Four particles with a Coulomb-plus-linear potential in two dimensions: the lowest level of each permutation symmetry

Four particles of equal mass move in the two-dimensional continuum at zero total momentum, with H = Σpᵢ²/2m + Σv(rᵢⱼ) over 6 pairs and v(r) = r − 0.5/r. Units are ħ = m = 1. Functions of their positions are sorted by Young diagrams, from the symmetric [4] to the antisymmetric [1,1,1,1]. Bound the bottom E of the spectrum for each diagram. Which orderings follow?

Bounds and ranges are rounded outwards (lower ends down, upper ends up). Gaps come from the printed numbers.

Pairs. At zero total momentum H is the sum over pairs of ap² + v with a = 2/4 (Hall–Post), so an even pair is above that operator's lowest even level, and an odd pair above its lowest odd one. These are at least 0.254 and 1.863. On average, even pairs outnumber odd ones by the diagram's content, Σ(column − row).
Stars. H is also half the sum, over each choice of a central particle, of the others moving independently around it in ap² + v with a = 1/3 (Lévy-Leblond). They must fill its levels as if each column of the diagram were one kind of fermion. Let Fₙ be the sum of the lowest n states; labels such as 1p count the levels within a partial wave. A column of length n then contributes [(4 − n)Fₙ + nFₙ₋₁]/2. The lowest states are at or above −0.192 (1s) and 1.507 (1p ×2).
diagram | content | even, odd pairs | pairs: E ≥
[4] | 6 | 6, 0 | 1.52
[3,1] | 2 | 4, 2 | 4.74
[2,2] | 0 | 3, 3 | 6.35
[2,1,1] | −2 | 2, 4 | 7.96
[1,1,1,1] | −6 | 0, 6 | 11.17
Stars beat pairs for none of these; for [1,1,1,1] they give 2 F₃ ≥ 5.64.

Upper bounds come from one determinant for each column, a product that has exactly that symmetry because the columns fill nested sets of oscillator orbitals, the lowest being exp(−r²/2s), filled in the order x, y, xx, xy, …. With Q quanta, their internal kinetic energy is (Q + 3)/2s, and their potential energy is a sum of Talmi integrals Iₖ, the means of v in the densities r²ᵏ exp(−r²/2s). As v is concave in r², any tangent α + λr² lies above it, and that solvable problem bounds E from the same side (envelope theory). The gap to the best lower bound is relative to the trial state's kinetic energy.
diagram | Q | ⟨V⟩ | s | E ≤ | envelope: E ≤ | gap
[4] | 0 | 6I₀ | 0.269 | 2.23 | 5.72 | 13%
[3,1] | 1 | 4I₀ + 2I₁ | 0.381 | 5.59 | 8.28 | 16%
[2,2] | 2 | (11/4)I₀ + (5/2)I₁ + (3/4)I₂ | 0.467 | 8.20 | 10.43 | 35%
[2,1,1] | 2 | 2I₀ + 4I₁ | 0.474 | 8.54 | 10.43 | 11%
[1,1,1,1] | 4 | (25/4)I₁ − (5/2)I₂ + (9/4)I₃ | 0.6 | 12.83 | 14.09 | 28%

What follows. The bounds order 9 of the 10 pairs of diagrams, through chains of these steps: [4] is below [3,1]; [3,1] is below [2,2] and [2,1,1]; [2,2] and [2,1,1] are below [1,1,1,1]. The step from [4] to [3,1] costs between 2.5 and 4.1.